Lowest level of a polyomino of 18 squares with free, repulsive and attractive walls

· A B · ·
C D E F ·
G H I J K
L M N O ·
· P Q R ·

In the union of these 18 unit squares, a particle has the energy ∫|∇ψ|² + ∮αψ², so that ∂ψ/∂n + αψ = 0 on the boundary. Here α = −1 along the left of A; α = 2 along the bottom of L and the right of OR; and α = 0 (free, or Neumann) on every other wall. Bound the lowest eigenvalue λ, in the continuum, and decide its sign. How does λ respond to a change of one wall?

Bounds are rounded outwards (lower ones down, upper ones up). Gaps come from the printed numbers.

A constant ψ gives λ ≤ (2×3 − 1×1)/18 = 5/18. Along a straight run of squares, the energy per unit probability is at least the lowest level of an interval with the same length and end coefficients.

direction | runs | length | α at the ends | level ≥
along x | AB | 2 | −1, 0 | −1.067
along x | CDEF | 4 | 0, 0 | 0
along x | GHIJK | 5 | 0, 0 | 0
along x | LMNO | 4 | 0, 2 | 0.122
along x | PQR | 3 | 0, 2 | 0.202
along y | ADHMP, BEINQ | 5 | 0, 0 | 0
along y | CGL | 3 | 0, 2 | 0.202
along y | FJOR | 4 | 0, 0 | 0
along y | K | 1 | 0, 0 | 0

No square's two runs are cheaper than A's, so slicing gives λ ≥ −1.067.

From above, try a piecewise bilinear ψ with these corner values:

 · 16  7  5  ·  ·
 5  8  6  4  3  ·
 4  4  4  3  2  1
 2  2  2  2  1  2
 1  1  1  1  0  ·
 ·  1  1  1  0  ·

Summed over A to R, ∫|∇ψ|² = (352 + 30 + 60 + 64 + 28 + 12 + 24 + 24 + 16 + 12 + 4 + 6 + 6 + 6 + 12 + 0 + 0 + 6)/6 = 331/3 and ∫ψ² = (3244 + 1104 + 1020 + 1120 + 664 + 330 + 336 + 336 + 280 + 150 + 82 + 84 + 84 + 84 + 42 + 36 + 36 + 12)/36 = 2261/9. The integral of ψ² is 448/3 where α = −1 and 4/3 where α = 2. So λ ≤ −327/2261 ≤ −0.1446.

Hersch's method gives each shared edge its own number p, and adds p∫ψ² over that edge to the energy on one side and −p∫ψ² on the other, which changes nothing in total. Each square then separates into intervals with these Robin coefficients at their ends (α at walls), and λ is at least the lowest square's level. The table gives each interval's two coefficients and its ground state, with rounded constants and coordinates measured within the square, and adds up the exact levels, each rounded down.

square | x ends: ground state | y ends: ground state | level ≥
A | (−1, 0.61): cosh(1.07(1−x) + 0.65) | (1.12, 0): cos(0.896(1−y)) | −1.138 + 0.802 = −0.336
B | (−0.61, 0): cosh(0.870(1−x)) | (0.5, 0): cos(0.653(1−y)) | −0.757 + 0.426 = −0.331
C | (0, −0.66): cosh(0.913x) | (0.61, 0): cos(0.710(1−y)) | −0.835 + 0.503 = −0.332
D | (0.66, 0.51): cos(1.03x − 0.57) | (0.68, −1.12): cosh(1.18y + 0.66) | 1.060 − 1.389 = −0.329
E | (−0.51, 0.63): sinh(0.440(1−x) + 0.86) | (0.72, −0.5): sinh(0.361y + 0.55) | −0.194 − 0.131 = −0.325
F | (−0.63, 0): cosh(0.887(1−x)) | (0.54, 0): cos(0.675(1−y)) | −0.788 + 0.455 = −0.333
G | (0, −0.02): cosh(0.142x) | (0.73, −0.61): sinh(0.559y + 1.0) | −0.021 − 0.314 = −0.335
H | (0.02, 0.11): cos(0.356x − 0.056) | (0.69, −0.68): sinh(0.677y + 2.3) | 0.126 − 0.458 = −0.332
I | (−0.11, 0.39): cos(0.465x + 0.23) | (0.65, −0.72): cosh(0.742y + 1.4) | 0.216 − 0.551 = −0.335
J | (−0.39, 0.3): cosh(0.462(1−x) + 0.77) | (0.88, −0.54): sinh(0.349y + 0.42) | −0.214 − 0.122 = −0.336
K | (−0.3, 0): cosh(0.577(1−x)) | (0, 0): 1 | −0.333
L | (0, −0.17): cosh(0.424x) | (2, −0.73): sinh(0.366y + 0.19) | −0.181 − 0.134 = −0.315
M | (0.17, 0.13): cos(0.541x − 0.30) | (0.4, −0.69): cosh(0.790y + 0.56) | 0.292 − 0.624 = −0.332
N | (−0.13, 0.36): cos(0.412x + 0.31) | (0.5, −0.65): cosh(0.707y + 0.88) | 0.170 − 0.500 = −0.330
O | (−0.36, 2): sin(0.766(1−x) + 0.37) | (0.53, −0.88): cosh(0.958y + 0.62) | 0.586 − 0.918 = −0.332
P | (0, 0.14): cos(0.366x) | (0, −0.4): cosh(0.678y) | 0.133 − 0.460 = −0.327
Q | (−0.14, 0.51): cos(0.515x + 0.27) | (0, −0.5): cosh(0.772y) | 0.265 − 0.596 = −0.331
R | (−0.51, 2): sin(0.558(1−x) + 0.27) | (0, −0.53): cosh(0.799y) | 0.311 − 0.639 = −0.328

Hence λ ≥ −0.336, set by A and J. Subdividing tightens this. Each row below uses the optimal p on its grid for the lower bound, and Rayleigh–Ritz with piecewise biquadratic functions for the upper one. The best trial state's kinetic energy is 0.737. Graded parts grow as 1:3:5:… from both ends.

parts per side | numbers p | functions | lower | upper | gap/kinetic energy | time
1 | 26 | 93 | −0.333 | −0.256 | 10% | 8 ms
2 equal | 124 | 329 | −0.302 | −0.267 | 4.7% | 20 ms
4 graded | 536 | 1233 | −0.2822 | −0.2728 | 1.3% | 50 ms
8 graded | 2224 | 4769 | −0.2764 | −0.2739 | 0.34% | 0.2 s
16 graded | 9056 | 18753 | −0.27471 | −0.27406 | 0.088% | 0.9 s

The attraction pulls λ below zero, which the bilinear trial state is the first to prove.

With a single wall changed, the same two methods give these enclosures of λ, for seven of the 14 walls.

wall | α | lower | upper
left of A | −1 → 0 | 0.1108 | 0.1111
bottom of L | 2 → 0 | −0.2833 | −0.2821
right of OR | 2 → 0 | −0.2815 | −0.2803
left of CGL | 0 → ∞ | −0.1957 | −0.1941
top of F | 0 → ∞ | −0.2189 | −0.2129
right of B | 0 → ∞ | −0.1180 | −0.1148
right of K | 0 → ∞ | −0.2715 | −0.2703